Sharing out the kinetic energy in Li₂HeH₂⁹⁺ as a piece of the body-centred cubic lattice

Nuclei 1–5, of charges 1, 1, 3, 2, 3, are fixed at (0,0,1), (0,0,3), (1,1,0), (1,1,2) and (1,1,4), in units of 0.6/√3. An electron in ℝ³, at distances r₁, …, r₅ from them, has H = −½Δ − 1/r₁ − 1/r₂ − 3/r₃ − 2/r₄ − 3/r₅ in atomic units. How well do fragments of fewer than 5 nuclei bound its ground energy E from below?

Bounds are rounded outwards (lower ones down, upper ones up). Gaps, and the percentages of them closed, come from the printed bounds.

The point group C₂v makes the sites within {1,2} and {3,5} equivalent. The distances are
site | to 1 | to 2 | to 3 | to 4 | to 5
1 | 0 | 0.693 | 0.6 | 0.6 | 1.15
3 | 0.6 | 1.15 | 0 | 0.693 | 1.39
4 | 0.6 | 0.6 | 0.693 | 0 | 0.693

If H is an average of Hamiltonians with charges on fewer sites, E is at least the average of their ground energies, since H's ground state is a trial state for each of these fragments. If each fragment's weight is shared among its images under C₂v, it's enough to match the total charges 2 on {1,2}, 6 on {3,5} and 2 on {4}. Single atoms do best with charge 10 each and the weights 1/5, 3/5 and 1/5, which gives E ≥ −50. For more sites, a search with linear programs picks weights, and charges in steps of 0.5. Beyond pairs it skips some sets of sites, favouring the most spread out. Pairs are certified in spheroidal coordinates, larger fragments by Birman–Schwinger.

With nearest-neighbour pairs:
−½Δ − 2/r₁ − 8/r₃ (sites 0.6 apart) ≥ −35.36, weight 3/4
−½Δ − 2/r₁ − 8/r₄ (sites 0.6 apart) ≥ −35.36, weight 1/4
The charges add up: (3/4)(2) + (1/4)(2) = 2 on {1,2}; (3/4)(8) = 6 on {3,5}; (1/4)(8) = 2 on {4}. So E ≥ −(3/4)(35.36) − (1/4)(35.36) ≥ −35.36.

With all pairs:
−½Δ − 5/r₁ − 5/r₅ (sites 1.15 apart) ≥ −17.22, weight 2/5
−½Δ − 5/r₃ − 5/r₄ (sites 0.693 apart) ≥ −21.27, weight 2/5
−½Δ − 5/r₃ − 5/r₅ (sites 1.39 apart) ≥ −16.26, weight 1/5
The charges add up: (2/5)(5) = 2 on {1,2}; (2/5)(5) + (2/5)(5) + (1/5)(10) = 6 on {3,5}; (2/5)(5) = 2 on {4}. So E ≥ −(2/5)(17.22) − (2/5)(21.27) − (1/5)(16.26) ≥ −18.65.

With triples:
−½Δ − 3/r₁ − 3/r₃ − 4/r₅ (sites 0.6, 1.15, 1.39 apart) ≥ −13.88, weight 5/18
−½Δ − 3.5/r₁ − 2.5/r₄ − 3.5/r₅ (sites 0.6, 1.15, 0.693 apart) ≥ −14.83, weight 1/3
−½Δ − 3.5/r₃ − 3/r₄ − 3.5/r₅ (sites 0.693, 1.39, 0.693 apart) ≥ −15.13, weight 2/9
−½Δ − 4/r₃ − 3/r₄ − 4/r₅ ≥ −16.99, weight 1/6
The charges add up: (5/18)(3) + (1/3)(3.5) = 2 on {1,2}; (5/18)(7) + (1/3)(3.5) + (2/9)(7) + (1/6)(8) = 6 on {3,5}; (1/3)(2.5) + (2/9)(3) + (1/6)(3) = 2 on {4}. So E ≥ −(5/18)(13.88) − (1/3)(14.83) − (2/9)(15.13) − (1/6)(16.99) ≥ −15.00.

With quadruples:
−½Δ − 2/r₁ − 2.5/r₃ − 2/r₄ − 3.5/r₅ (sites 0.6, 0.6, 1.15, 0.693, 1.39, 0.693 apart) ≥ −14.08, weight 1
Its images average to H, so E ≥ −14.08.

All 5 nuclei together, with 13 Sturmian shells each, give −13.922 ≤ E ≤ −13.899 in 2.4 s. Gaps are measured from −13.899.
fragments | site sets tried | lower | gap/(−E) | previous gap closed | added time
atoms | 3 | −50 | 260% | – | –
nearest-neighbour pairs | 2 | −35.36 | 154% | 41% | 0.3 s
all pairs | 6 | −18.65 | 34% | 78% | 0.2 s
triples | 5 | −15.00 | 7.9% | 77% | 9.2 s
quadruples | 3 | −14.08 | 1.3% | 84% | 21 s

By weight, the chosen pairs are 1.02 apart, against 0.817 over all 10 pairs. Searching again without one pair and its equivalents takes −18.65 to −22.72 for {3,5}, −18.87 for {1,5} and −18.86 for {3,4}. The pair bound lets each fragment choose its own state, with these uncertified moments:
state | ⟨−½Δ⟩ | ⟨1/r⟩ at 1,2 | ⟨1/r⟩ at 3,5 | ⟨1/r⟩ at 4
{1,5}, charges 5, 5 | 11.3 | 2.86 | 2.86 | –
{3,4}, charges 5, 5 | 11.3 | – | 3.25 | 3.25
{3,5}, charges 5, 5 | 11.9 | – | 2.81 | –
all 5 | 4.5 | 1.66 | 1.70 | 2.43
On average they pay 11.4 of kinetic energy for 30.1 of attraction, where the real state pays 4.5 for 18.4.